Weighted Anderson clusters for a spin-(1, 3/2, ½, 1) Heisenberg strip with four sites, one triangle, one square and one pendant spin per cell

Each cell n ∈ ℤ has spins aₙ, bₙ, cₙ and dₙ of lengths 1, 3/2, ½ and 1 (ħ = 1), and

H = Σₙ [0.25 (aₙ·bₙ + bₙ·bₙ₊₁ + cₙ·aₙ₊₁) + aₙ·cₙ + bₙ·cₙ + cₙ·dₙ].

Bound the ground-state energy per cell, e, by sharing each coupling among its copies in a finite cluster, equally and then optimally.

Gaps come from the printed, rounded bounds.

If the translates of K add up to H, then e is at least K's lowest level. All bounds are verified and rounded outwards. On the consecutive sites a₁, b₁, c₁, d₁, a₂, b₂ (written a₁…b₂), equal shares give

K = (1/8) (a₁·b₁ + a₂·b₂) + a₁·c₁ + b₁·c₁ + (1/4) (b₁·b₂ + c₁·a₂) + c₁·d₁.

The lowest sectors of K begin at −2.709 for total spin ½ (25 multiplets), −2.953 for 3/2 (39), −3.1655 for 5/2 (38) and −2.796 for 7/2 (27). So e ≥ −3.166.

The lowest multiplet has ⟨a₁·b₁⟩ = 1.25 and ⟨a₂·b₂⟩ = −1.89. To first order, moving part of a positive coupling to a copy with a higher mean raises the level. Optimizing and rounding gives

K = 0.25 a₁·b₁ + a₁·c₁ + b₁·c₁ + 0.25 b₁·b₂ + c₁·d₁ + 0.25 c₁·a₂.

The lowest sectors of K begin at −2.710 for total spin ½, −2.803 for 3/2, −2.8651 for 5/2 and −2.660 for 7/2. So e ≥ −2.866. This cluster's −2.855 in the table below uses the shares before rounding.

Matrix-product states of bond dimension χ give e ≤ −2.502 (χ = 2), −2.610 (χ = 4), −2.628 (χ = 8), −2.632 (χ = 16) and −2.633 (χ = 32 to 48). For 7 of the 11 clusters tried, picked by their results, the table has the lower bound with equal shares, that level's total spin, and the bound with optimized shares. A gap is the distance to −2.633 as a fraction of |e| ≈ 2.633.

cluster | spins | states | equal shares | total spin | gap | optimized | gap | time
a₁…b₂ | 6 | 864 | −3.166 | 5/2 | 20% | −2.855 | 8.4% | 0.06 s
a₁…c₂ | 7 | 1728 | −2.951 | 2 | 12% | −2.832 | 7.6% | 0.1 s
a₁…d₂ | 8 | 5184 | −2.824 | 3 | 7.3% | −2.816 | 7.0% | 0.2 s
b₁…a₃ | 8 | 5184 | −3.102 | 3 | 18% | −2.840 | 7.9% | 0.2 s
c₁…b₃ | 8 | 5184 | −3.351 | 3 | 27% | −2.855 | 8.4% | 0.2 s
d₁…c₃ | 8 | 5184 | −2.951 | degenerate | 12% | −2.832 | 7.6% | 0.3 s
a₁…a₃ | 9 | 15552 | −2.811 | 4 | 6.8% | −2.810 | 6.7% | 0.8 s

So −2.810 ≤ e ≤ −2.633. The lower bound comes from the row a₁…a₃, whose shares are listed below. On a₁…c₂ optimizing gains 0.119. With the rest kept equal, reweighting aₙ·bₙ alone recovers 15% of the unrounded gain; aₙ·cₙ and bₙ·cₙ alone, 62% (separate gains need not add up).

On a₁…a₃, the rounded shares below, listed from left to right, prove e ≥ −2.810. At the optimum, some state of the lowest level gives all copies of a term one mean. The means are uncertified.

term | copies' means at equal shares | new shares | common mean at the optimum | trial state
aₙ·bₙ | −0.11, −0.27 | 0.144, 0.106 | −0.225 | −0.507
aₙ·cₙ | −0.49, −0.45 | 0.557, 0.443 | −0.463 | −0.349
bₙ·cₙ | −0.62, −0.61 | 0.557, 0.443 | −0.610 | −0.682
bₙ·bₙ₊₁ | −3.41 | 0.25 | −3.406 | −2.581
cₙ·dₙ | −0.73, −0.74 | 0.576, 0.424 | −0.738 | −0.740
cₙ·aₙ₊₁ | −0.36, −0.38 | 0.158, 0.092 | −0.364 | −0.361

With coupling J on aₙ·bₙ, bₙ·bₙ₊₁ and cₙ·aₙ₊₁, the cluster a₁…b₂ has these rounded best shares. The upper bounds use χ ≤ 16.

J | equal-share bound | shares of aₙ·bₙ | e ≥ | e ≤
0.125 | −2.688 | 0.2, −0.075 | −2.412 | −2.328
0.375 | −3.674 | 0.35, 0.025 | −3.404 | −3.125
0.5 | −4.206 | 0.5, 0 | −4.054 | −3.699
0.75 | −5.465 | 0.6, 0.15 | −5.387 | −4.920